Quantum bond vibrations in a C₁₆H₁₂ skeleton with one five-membered ring and two six-membered rings

In a Su–Schrieffer–Heeger model without Coulomb terms, 16 π electrons in all, each of spin ½, move on 16 carbon atoms, bonded along 1–2–3–4–5–6–7–8–4, 2–16–15–5, 6–9–10–11–12–13–14–9. The one-electron matrix h has −t on each of the 18 bonds, and each t is the coordinate of its own untruncated oscillator, with the potential (t − 1)²/κ and the quantum ω. In units of an unstrained bond's hopping, κ = 0.4 and ω = 0.1. Enclose the ground energy E, counted from the free oscillators' zero-point energy.

Bounds are rounded outwards (lower ones down, upper ones up), and both terms of a bond's energy are rounded so as to lower it. The tables' gaps come from the printed numbers.

At t = 1, det(x + h) = (x − 1)(x + 1)(x¹⁴ − 17x¹² + 111x¹⁰ − 2x⁹ − 353x⁸ + 18x⁷ + 572x⁶ − 54x⁵ − 446x⁴ + 62x³ + 134x² − 24x − 4). The occupied Hückel levels are −2.450, −2.074, −1.723, −1.294, −1.119, −1.000, −0.752, −0.327, which before rounding give −21.476. A Lewis structure that doubles 1–2, 3–4, 5–6, 7–8, 9–14, 10–11, 12–13, 15–16, at t = 1.4, gives E ≤ −8·2.4 = −19.2.

At any geometry the electrons' energy is at least −tr|X|, with X = h − μ, and tr|X| ≤ tr(A + XA⁻¹X)/2 for every matrix A > 0. That is quadratic in the t's, so H lies above a set of softened harmonic oscillators. For μ = 0 and a diagonal A, each atom adds −A/2. A bond gains −ct², with c the mean of 1/A on its two atoms, and its ground energy is −c/(1 − κc) + (ω/2)(√(1 − κc) − 1).
A = 1.9, as in McClelland's bound, gives E ≥ −16·0.95 − 18(0.6667 + 0.0056) = −27.3014. Better, take A = 1.3 on the one atom with one bond, 1.8 on the ten atoms with two bonds and 2.2 on the five atoms with three bonds:
one bond of type 1–3: c = 175/286, 1 − κc = 108/143, energy −0.8102 − 0.0066
six bonds of type 2–2: c = 5/9, 1 − κc = 7/9, energy −0.7143 − 0.006
eight bonds of type 2–3: c = 50/99, 1 − κc = 79/99, energy −0.633 − 0.0054
three bonds of type 3–3: c = 5/11, 1 − κc = 9/11, energy −0.5556 − 0.0048
So E ≥ −(1·1.3 + 10·1.8 + 5·2.2)/2 − 1·0.8168 − 6·0.7203 − 8·0.6384 − 3·0.5604 = −27.077.

From above, relaxing the bonds to t = 1 + κp, with p the bond order, moves the levels to −2.99, −2.58, −2.13, −1.62, −1.38, −1.27, −0.97, −0.45, at an elastic cost of 2.676. From the unrounded levels, that determinant gives E ≤ −24.134, and mixing in states with one phonon and one electron–hole pair gives E ≤ −24.172 (40 ms). The unrounded levels' HOMO–LUMO gap goes from 0.434 to 0.631. The tables give upper minus lower bound relative to the upper bound's gain over Hückel, here 2.696. The choice A = |X|, with μ at the Fermi level, makes the inequality exact at one geometry. At the relaxed one its diagonal is 1.01, 2.04, 1.50, 1.95, 1.86, 1.81, 1.61, 1.54, 1.96, 1.63, 1.70, 1.66, 1.70, 1.63, 1.65, 1.57. The first two rows are worked above, and each later bound is a separate certificate with a full matrix A.
A | E ≥ | gap
a number | −27.3014 | 116%
by number of bonds | −27.077 | 108%
|X| with every t ≈ 1.24 | −24.420 | 9.2%
|X| at the relaxed geometry | −24.317 | 5.4%
optimized (30 ms) | −24.311 | 5.2%

At the relaxed geometry the comparison potential touches the true one and is convex, so for classical nuclei that geometry is the global minimum (to 10⁻⁶ in energy). The optimized A leaves frequencies of 0.60 to 0.90 times ω. Against the determinant it loses 0.177, 2.7% of that in the potential's minimum and 97.3% in zero-point energy, while the phonon admixture gains 0.038. Uncertified:
bonds | Hückel p | relaxed t | mean t in the lower bound
1–2 | 0.70 | 1.30 | 1.29
2–3 | 0.51 | 1.19 | 1.19
2–16 | 0.47 | 1.17 | 1.17
3–4 | 0.67 | 1.28 | 1.28
4–5 | 0.46 | 1.18 | 1.18
4–8 | 0.49 | 1.18 | 1.18
5–6 | 0.58 | 1.25 | 1.24
5–15 | 0.52 | 1.19 | 1.20
6–7 | 0.53 | 1.20 | 1.20
6–9 | 0.41 | 1.15 | 1.16
7–8 | 0.74 | 1.31 | 1.31
9–10, 9–14 | 0.60 | 1.24 | 1.24
10–11, 13–14 | 0.68 | 1.27 | 1.27
11–12, 12–13 | 0.66 | 1.26 | 1.26
15–16 | 0.78 | 1.32 | 1.32

one change | range of relaxed t | E ≥, relaxed A | E ≥, optimized A | E ≤ | gap
ω = 0.03 | as above | −24.189 | −24.189 | −24.146 | 1.6%
ω = 0.3 | as above | −24.681 | −24.639 | −24.238 | 15%
ω = 0.5 | as above | −25.045 | −24.947 | −24.294 | 23%
ω = 1 | as above | −25.955 | −25.658 | −24.404 | 43%
κ = 0.1 | 1.04 to 1.08 | −22.189 | −22.188 | −22.148 | 6.0%
κ = 0.2 | 1.08 to 1.16 | −22.899 | −22.897 | −22.822 | 5.6%
κ = 0.3 | 1.12 to 1.24 | −23.608 | −23.604 | −23.496 | 5.3%
κ = 1.2 | 1.40 to 2.05 | unstable | −29.978 | −29.655 | 3.9%
κ = 1.5 | 1.47 to 2.34 | unstable | −32.126 | −31.756 | 3.6%